LiHe⁴⁺ at a bond length of 1 in a magnetic field of 15: bounding the mean square of z from both sides by a moment bootstrap

An electron moves around two fixed nuclei on the z axis: A, of charge 3, at z = −0.5, and B, of charge 2, at z = 0.5. Its distances are a from A, b from B and ρ from the axis. A magnetic field of strength 15 is parallel to z. In the symmetric gauge, and with spin left out, it adds 15²/8 times the squared distance from the axis. E is the lowest level with angular momentum 0 about the z axis. In atomic units, without the constant Coulomb energy between A and B,
  H = −∇²/2 + V, with V = −3/a − 2/b + 225ρ²/8.
Take it as known from a trial state that E ≤ −3.37821. The trial state's other means are not bounds, however. The task is to bound the mean square of z in the exact state, without a basis set.

Use the prolate spheroidal coordinates λ = a + b and μ = a − b, and let p = λ² − μ², so that λ ≥ 1, −1 ≤ μ ≤ 1 and V = 225(1 − μ²)(λ² − 1)/32 − 10λ/p + 2μ/p. The lowest state is unique and has no nodes, so it is a function of λ and μ. With Δ = ∇²,
  |∇λ|² = 4(λ² − 1)/p, |∇μ|² = 4(1 − μ²)/p, ∇λ·∇μ = 0, Δλ = 8λ/p, Δμ = −8μ/p.
The quantity to bound is the mean of O = λ²μ²/4. In the trial state, which comes from a large variational calculation, this mean is about 0.270 (computed).

Let ψ be the lowest state, ⟨X⟩ the mean of X with weight |ψ|², and g = ∇ ln ψ. For any function f, ⟨f(H − E)⟩ = 0, which after integrating by parts reads
  ⟨f|g|²/2 + f(V − E) − Δf/4⟩ = 0.
For any vector field Y, integrating by parts gives
  ⟨Y·g + div Y/2⟩ = 0,
where div(h∇v) = ∇h·∇v + hΔv. Here Y and ∇f must stay bounded near the charges, have no jumps, and grow at most like a power, so that no boundary term is left. The bootstrap keeps a few of these identities, forgets that they come from a wave function, and allows any probability distribution of the configuration and of g that satisfies them. The bound is the most extreme mean of any allowed distribution. An identity that this distribution already satisfies can't improve it alone. One that it violates may not either, if other distributions tie with it. To prove a bound, add the identities with multipliers, so that f and Y become sums. Completing the square in g gives
  ⟨f(V − E) − Δf/4 + div Y/2 − |Y|²/(2f)⟩ ≤ 0, provided that f ≥ 0.
As f ≥ 0, this stays true with E raised to −3.37821. Call the function in these brackets U. Then if O + U ≥ C everywhere, ⟨O⟩ ≥ C, and if O − U ≤ C everywhere, ⟨O⟩ ≤ C. “Proved” means that this was verified rigorously for all configurations by Bernstein subdivision. Proved bounds are rounded outwards. Limits are for ε → 0⁺, and a vanishing probability can still add to a mean that is large there. The distributions are rounded, so they meet even the kept identities only to within about 3% of their terms.

Each round scans a list of 27 simple identities (26 for the upper bound) for single additions, taking each f with its matching Y. It also looks for groups, by adding all the identities up to some degree and, if they gain, dropping the least useful in turn. It sets aside additions that gain too little, are numerically doubtful, or would bring more than 6 new identities or 14 in all. Of the rest it keeps the one with the largest estimate of ln(old gap/new gap)/(n + 1), even if another has a better bound. Here n is the number of identities added, and the gap is to the trial state's mean of O. Any other additions shown are picked afterwards, and only if their bounds are worse and don't nearly tie. The tests on the distributions also come afterwards, and play no part in the choice.

First the lower bound. Start with (1) and (2):
  (1) f = 1: ⟨|g|²⟩/2 + 225⟨(1 − μ²)(λ² − 1)⟩/32 − 10⟨λ/p⟩ + 2⟨μ/p⟩ − E = 0.
  (2) Y = ∇λ: ⟨∇λ·g⟩ + 4⟨λ/p⟩ = 0.
With f = 0.019 and Y = 0.06∇λ, ⟨O⟩ ≥ 0.03 is proved.
The allowed distribution with the smallest ⟨O⟩ is about this one (computed), which no wave function has:
  probability 0.85 at λ = 1.31, μ = −0.1 (0.61 from A), with g = −3.16∇λ
  probability 0.15 at λ = 1.085, μ = −1 (on the axis, 0.043 from A), with g = −3.16∇λ

Round 1. Some of the candidate identities, tested on this distribution with E = −3.37821:
  (3) Y = ∇μ: ⟨∇μ·g⟩ − 4⟨μ/p⟩ = 0.
    Here the left side is 0 + 3.58 ≈ 3.58.
  (4) f = λ: ⟨λ|g|²⟩/2 − 2⟨λ/p⟩ − 10⟨λ²/p⟩ + 225⟨λ(1 − μ²)(λ² − 1)⟩/32 + 2⟨λμ/p⟩ − E⟨λ⟩ = 0.
    Here the left side is 12.6 − 3.1 − 18.5 + 5.6 − 2.0 + 4.3 ≈ −1.1.
  (5) Y = λ∇λ: ⟨λ∇λ·g⟩ + 6⟨λ²/p⟩ − 2⟨1/p⟩ = 0.
    Here the left side is −8.0 + 11.1 − 2.7 ≈ 0.4.
  (6) Y = μ∇μ: ⟨μ∇μ·g⟩ + 2⟨1/p⟩ − 6⟨μ²/p⟩ = 0.
    Here the left side is 0 + 2.69 − 5.11 ≈ −2.42.
  (7) f = μ: ⟨μ|g|²⟩/2 + 2⟨μ/p⟩ − 10⟨λμ/p⟩ + 2⟨μ²/p⟩ + 225⟨μ(1 − μ²)(λ² − 1)⟩/32 − E⟨μ⟩ = 0.
    Here the left side is −3.71 − 1.79 + 9.84 + 1.70 − 0.42 − 0.79 ≈ 4.83.
  (8) Y = μ∇λ: ⟨μ∇λ·g⟩ + 4⟨λμ/p⟩ = 0.
    Here the left side is 2.35 − 3.93 ≈ −1.58.
  (9) Y = λ∇μ: ⟨λ∇μ·g⟩ − 4⟨λμ/p⟩ = 0.
    Here the left side is 0 + 3.93 ≈ 3.93.
Adding identities to those kept so far would give (computed):
  (3): ⟨O⟩ ≥ 0.073
  (6): ⟨O⟩ ≥ 0.065
  (7) and (8): ⟨O⟩ ≥ 0.064
  (9): ⟨O⟩ ≥ 0.072
  (3), (4) and (5): ⟨O⟩ ≥ 0.121
Keep (3), (4) and (5). Leaving one of them out would give, for example (computed):
  (4) and (5) alone: ⟨O⟩ ≥ 0.057
  (3) and (4) alone: ⟨O⟩ ≥ 0.073
With f = 0.036 and Y = (0.037 + 0.056λ)∇λ + 0.015∇μ, ⟨O⟩ ≥ 0.117 is proved.

Round 2. Some of the candidate identities:
  (10) Y = μ²∇λ: ⟨μ²∇λ·g⟩ + 4⟨λμ²/p⟩ = 0.
  (11) f = λ²: ⟨λ²|g|²⟩/2 − 2⟨(λ² − 1)/p⟩ − 4⟨λ²/p⟩ − 10⟨λ³/p⟩ + 225⟨λ²(1 − μ²)(λ² − 1)⟩/32 + 2⟨λ²μ/p⟩ − E⟨λ²⟩ = 0.
  (12) Y = μ²∇μ: ⟨μ²∇μ·g⟩ + 4⟨μ/p⟩ − 8⟨μ³/p⟩ = 0.
  (13) f = μ²: ⟨μ²|g|²⟩/2 − 2⟨(1 − μ²)/p⟩ + 4⟨μ²/p⟩ − 10⟨λμ²/p⟩ + 2⟨μ³/p⟩ + 225⟨μ²(1 − μ²)(λ² − 1)⟩/32 − E⟨μ²⟩ = 0.
Adding identities to those kept so far would give (computed):
  (6): no gain (meaning under about 1% of what is left to gain)
  (9): ⟨O⟩ ≥ 0.123
  (6), (10), (11) and (12): ⟨O⟩ ≥ 0.198
  (8): no gain
  (10) and (13): ⟨O⟩ ≥ 0.130
Keep (6), (10), (11) and (12). Leaving one of them out would give, for example (computed):
  (6), (10) and (11) alone: ⟨O⟩ ≥ 0.183
  (6), (10) and (12) alone: ⟨O⟩ ≥ 0.163
With f = 0.2711 − 0.125λ + 0.02λ² and Y = (0.385 + 0.009λ − 0.14μ²)∇λ + (0.112 − 0.14μ − 0.05μ²)∇μ, ⟨O⟩ ≥ 0.194 is proved.
The allowed distribution with the smallest ⟨O⟩ is about this one (computed), which no wave function has:
  probability 0.462 at λ = 1.314, μ = −0.68 (0.32 from A), with g = −2.35∇λ − 1.3∇μ
  probability 0.36 at λ = 1.108, μ = −0.25 (0.43 from A), with g = −2.46∇λ − 0.916∇μ
  probability 0.17 at λ = 1.725, μ = 0.88 (0.42 from B), with g = −2.54∇λ + 0.43∇μ
  probability 0.008 at λ = 2.4, μ = −0.1 (1.2 from A), with g = −4.7∇λ − 1.45∇μ
  probability 0.5ε at λ = 1, μ = ε − 1 (at A), with g = −1.53∇λ − 1.22∇μ

Round 3. Some of the candidate identities, tested on this distribution with E = −3.37821:
  (14) Y = λ²∇μ: ⟨λ²∇μ·g⟩ − 4⟨λ²μ/p⟩ = 0.
    Here the left side is −3.02 + 2.29 ≈ −0.73.
  (15) Y = λμ∇μ: ⟨λμ∇μ·g⟩ + 2⟨λ/p⟩ − 6⟨λμ²/p⟩ = 0.
    Here the left side is 1.25 + 2.42 − 3.58 ≈ 0.09.
  (7) as above.
    Here the left side is −1.07 − 1.02 + 5.45 + 1.00 − 0.56 − 0.86 ≈ 2.94.
  (16) f = μ³: ⟨μ³|g|²⟩/2 − 6⟨μ(1 − μ²)/p⟩ + 6⟨μ³/p⟩ − 10⟨λμ³/p⟩ + 2⟨μ⁴/p⟩ + 225⟨μ³(1 − μ²)(λ² − 1)⟩/32 − E⟨μ³⟩ = 0.
    Here the left side is 0.19 + 1.14 − 1.90 + 3.16 + 0.75 − 0.04 − 0.12 ≈ 3.18.
  (9) as above.
    Here the left side is −2.49 + 2.18 ≈ −0.31.
Adding identities to those kept so far would give (computed):
  (14): ⟨O⟩ ≥ 0.206
  (15): ⟨O⟩ ≥ 0.200
  (7), (15) and (16): ⟨O⟩ ≥ 0.214
  (9): ⟨O⟩ ≥ 0.207
Keep (7), (15) and (16). Leaving one of them out would give, for example (computed):
  (7) and (15) alone: ⟨O⟩ ≥ 0.206
  (7) and (16) alone: ⟨O⟩ ≥ 0.207
With f = 0.2604 − 0.116λ + 0.0008μ + 0.02λ² + 0.013μ³ and Y = (0.376 + 0.035λ − 0.2μ²)∇λ + (0.111 − 0.262μ + 0.1λμ − 0.05μ²)∇μ, ⟨O⟩ ≥ 0.211 is proved.
One more round was tried, but did not end in a better proved bound.

Now the upper bound. Start with (1) and (2).
No bound is found with these alone, so the search first adds (17) and (18):
  (17) f = λ³: ⟨λ³|g|²⟩/2 − 6⟨λ(λ² − 1)/p⟩ − 6⟨λ³/p⟩ − 10⟨λ⁴/p⟩ + 225⟨λ³(1 − μ²)(λ² − 1)⟩/32 + 2⟨λ³μ/p⟩ − E⟨λ³⟩ = 0.
  (18) Y = λ³∇λ: ⟨λ³∇λ·g⟩ + 10⟨λ⁴/p⟩ − 6⟨λ²/p⟩ = 0.
With f = 0.04λ³ − 0.034 and Y = (0.05 + 0.03λ³)∇λ, ⟨O⟩ ≤ 3 is proved.

Round 1. Some of the candidate identities:
  (19) Y = λ²μ∇μ: ⟨λ²μ∇μ·g⟩ + 2⟨λ²/p⟩ − 6⟨λ²μ²/p⟩ = 0.
Adding identities to those kept so far would give (computed):
  (19): ⟨O⟩ ≤ 1.46
  (3): no gain
  (5): ⟨O⟩ ≤ 2.31
Keep (19). With f = 0.17 + 0.03λ³ and Y = (0.4 + 0.02λ³)∇λ − 0.44λ²μ∇μ, ⟨O⟩ ≤ 1.48 is proved.

Round 2. Adding identities to those kept so far would give (computed):
  (8): ⟨O⟩ ≤ 1.44
  (7) and (8): ⟨O⟩ ≤ 1.41
  (3): ⟨O⟩ ≤ 1.40
  (15): ⟨O⟩ ≤ 1.03
Keep (15). With f = 0.067 + 0.026λ³ and Y = (0.2 + 0.02λ³)∇λ + (0.6λμ − 0.7λ²μ)∇μ, ⟨O⟩ ≤ 1.06 is proved.

Round 3. Adding identities to those kept so far would give (computed):
  (6): ⟨O⟩ ≤ 0.66
  (3): ⟨O⟩ ≤ 1.00
Keep (6). With f = 0.014 + 0.018λ³ and Y = (0.06 + 0.015λ³)∇λ + (−2μ + 3.3λμ − 1.43λ²μ)∇μ, ⟨O⟩ ≤ 0.68 is proved.
The allowed distribution with the largest ⟨O⟩ is about this one (computed), which no wave function has:
  probability 0.467 at λ = 1.685, μ = −0.85 (0.42 from A), with g = −1.32∇λ − 4.24∇μ
  probability 0.43 at λ = 1.319, μ = −0.91 (0.20 from A), with g = −1.71∇λ − 2.22∇μ
  probability 0.066 at λ = 1, μ = −0.7 (between A and B, 0.15 from A), with g = −2.34∇λ − 2.84∇μ
  probability 0.037 at λ = 5.3, μ = −1 (on the axis, 2.2 from A), with g = −0.85∇λ − 9.16∇μ

Round 4. Some of the candidate identities, tested on this distribution with E = −3.37821:
  (7) as above.
    Here the left side is −6.46 − 1.42 + 9.80 + 1.23 − 1.77 − 2.94 ≈ −1.56.
  (8) as above.
    Here the left side is 4.12 − 3.92 ≈ 0.20.
  (20) Y = λμ²∇λ: ⟨λμ²∇λ·g⟩ + 6⟨λ²μ²/p⟩ − 2⟨μ²/p⟩ = 0.
    Here the left side is −5.88 + 7.40 − 1.23 ≈ 0.29.
  (4) as above.
    Here the left side is 11.2 − 2.3 − 16.1 + 3.3 − 2.0 + 5.5 ≈ −0.4.
  (5) as above.
    Here the left side is −7.42 + 9.69 − 1.65 ≈ 0.62.
  (21) f = λμ²: ⟨λμ²|g|²⟩/2 − 2⟨λ(1 − μ²)/p⟩ + 2⟨λμ²/p⟩ − 10⟨λ²μ²/p⟩ + 2⟨λμ³/p⟩ + 225⟨λμ²(1 − μ²)(λ² − 1)⟩/32 − E⟨λμ²⟩ = 0.
    Here the left side is 8.3 − 0.6 + 1.7 − 12.3 − 1.5 + 2.5 + 4.3 ≈ 2.4.
Adding identities to those kept so far would give (computed):
  (7) and (8): ⟨O⟩ ≤ 0.65
  (4) and (5): ⟨O⟩ ≤ 0.62
  (20) and (21): ⟨O⟩ ≤ 0.52
Keep (20) and (21). Leaving one of them out would give, for example (computed):
  (20) alone: ⟨O⟩ ≤ 0.65
  (21) alone: ⟨O⟩ ≤ 0.59
With f = 0.008 + 0.0126λ³ + 0.09λμ² and Y = (0.047 + 0.005λ³ + 0.2λμ²)∇λ + (−2μ + 3.5λμ − 1.63λ²μ)∇μ, ⟨O⟩ ≤ 0.53 is proved.

Together, 0.211 ≤ ⟨O⟩ ≤ 0.53.